Free energy of a mixed-spin Heisenberg cluster of five sites

Quantum spins a, c, d, e of size 2 and b of size 1 have H = ΣJ S·S′ = a·b + b·c + b·d + b·e + c·d + c·e. With ħ and Boltzmann's constant 1, bound F = −T ln Z at T = 3.

Bounds are rounded outwards (lower ones down, upper ones up), and the gaps between them come from the printed numbers.

There are 5⁴ × 3 = 1875 states. With X = S(S + 1) = 6 and 2, the means mₙ of Hⁿ over them are m₁ = 0, m₂ = ΣJ²XX′/3 = (4×2×6 + 2×6²)/3 = 40 and, with two triangles, bcd and bce, m₃ = (2/3)ΣΠ(JX) − ΣJ³XX′/6 = (2/3)(2×72) − 120/6 = 76. Exact integer traces give the next ones as 21952/5, 19924, 3481656/5, 4731244.

Adding angular momenta, b·(a + e) ≥ −5, (b·c + b·d + c·d) ≥ −7 and c·e ≥ −6, so H ≥ −18. Parallel spins give the ceiling 16.

Z/1875 is the mean over the spectrum of φ(x) = exp(−(1/3)x), whose derivatives alternate in sign. A Gauss, Radau or Lobatto rule replaces the spectrum by a few weighted nodes with the same first K moments. It fixes none, one or both of those two ends as nodes, and the others are the roots of an orthogonal polynomial. By Hermite's remainder it overestimates Z if it has a node at −18, and otherwise underestimates it.
K = 2: Radau gives (10/91) φ(−18) + (81/91) φ(20/9) ≈ 44.33 + 0.42, so F ≥ −34.013.
   Radau gives (32/37) φ(−5/2) + (5/37) φ(16) ≈ 1.9900 + 0.0007, so F ≤ −24.674.
K = 3: Lobatto gives 0.05069 φ(−18) + 0.8585 φ(−39/62) + 0.09077 φ(16) ≈ 20.45 + 1.06 + 0.0004, so F ≥ −31.815.
   Gauss, from the roots of 10x² − 19x − 400, gives 0.57427 φ(−5.4455) + 0.4257 φ(7.346) ≈ 3.527 + 0.037, so F ≤ −26.421.
K = 4: Radau, from the roots of 7955x² − 44882x − 252050, gives 0.02111 φ(−18) + 0.6786 φ(−3.475) + 0.3003 φ(9.117) ≈ 8.52 + 2.16 + 0.01, so F ≥ −29.718.
   Radau, from the roots of 2320x² + 8822x − 59725, gives 0.38097 φ(−7.3196) + 0.5701 φ(3.517) + 0.04897 φ(16) ≈ 4.370 + 0.177 + 0.0002, so F ≤ −27.152.
K = 5: Lobatto, from the roots of 242345x² + 85520x − 6764699, gives 0.010483 φ(−18) + 0.50028 φ(−5.4627) + 0.4505 φ(5.110) + 0.03872 φ(16) ≈ 4.229 + 3.090 + 0.082 + 0.0002, so F ≥ −28.615.
   Gauss, from the roots of x³ − 3.22836x² − 103.626x + 53.1344, gives 0.234244 φ(−8.97597) + 0.61252 φ(0.50602) + 0.15324 φ(11.70) ≈ 4.6674 + 0.5174 + 0.0031, so F ≤ −27.548.
K = 6: Radau, from the roots of x³ − 7.619x² − 78.85x + 192.3, gives 0.005459 φ(−18) + 0.3455 φ(−7.156) + 0.5358 φ(2.124) + 0.1132 φ(12.65) ≈ 2.202 + 3.753 + 0.264 + 0.002, so F ≥ −28.093.
   Radau, from the roots of x³ + 4.4021x² − 74.611x − 143.30, gives 0.14363 φ(−10.297) + 0.5625 φ(−1.807) + 0.2659 φ(7.702) + 0.02799 φ(16) ≈ 4.445 + 1.027 + 0.020 + 0.0001, so F ≤ −27.719.

Twenty traces took 2 s. Gaps are relative to −T ln 1875 − F, which is 5.21 at the last row's midpoint, and some odd K are skipped.
K | F ≥ | F ≤ | gap
6 | −28.093 | −27.719 | 7.2%
7 | −27.901 | −27.785 | 2.2%
8 | −27.841 | −27.808 | 0.63%
9 | −27.8235 | −27.8152 | 0.16%
10 | −27.8192 | −27.8172 | 0.038%
12 | −27.817867 | −27.817784 | 0.0016%
14 | −27.8178080 | −27.8178055 | 4.8×10⁻⁵%
For the lower bound at K = 6, the bond-by-bond floor −24 gives −28.558, and the floor −15.01 from a certified diagonalization gives −27.948.

The susceptibility has χT = tr M²e^(−H/T)/Z, with M = ΣSᶻ. The same rules bound that trace, on the spectrum weighted by M², and it is divided by the opposite bound on Z. The mean of M² over all states is ΣX/3 = 26/3, that of M²H is (2/9)ΣJXX′ = 80/3, and higher powers of H give 472, 58984/15, 329848/5, 11234392/15. With K = 12:
T | F ≥ | F ≤ | χT ≥ | χT ≤
12 | −92.009 | −92.008 | 6.856 | 6.857
6 | −48.172 | −48.171 | 5.714 | 5.715
3 | −27.818 | −27.817 | 4.544 | 4.546
3/2 | −19.55 | −19.51 | 3.80 | 4.00
3/4 | −17.44 | −16.56 | 1.11 | 14.60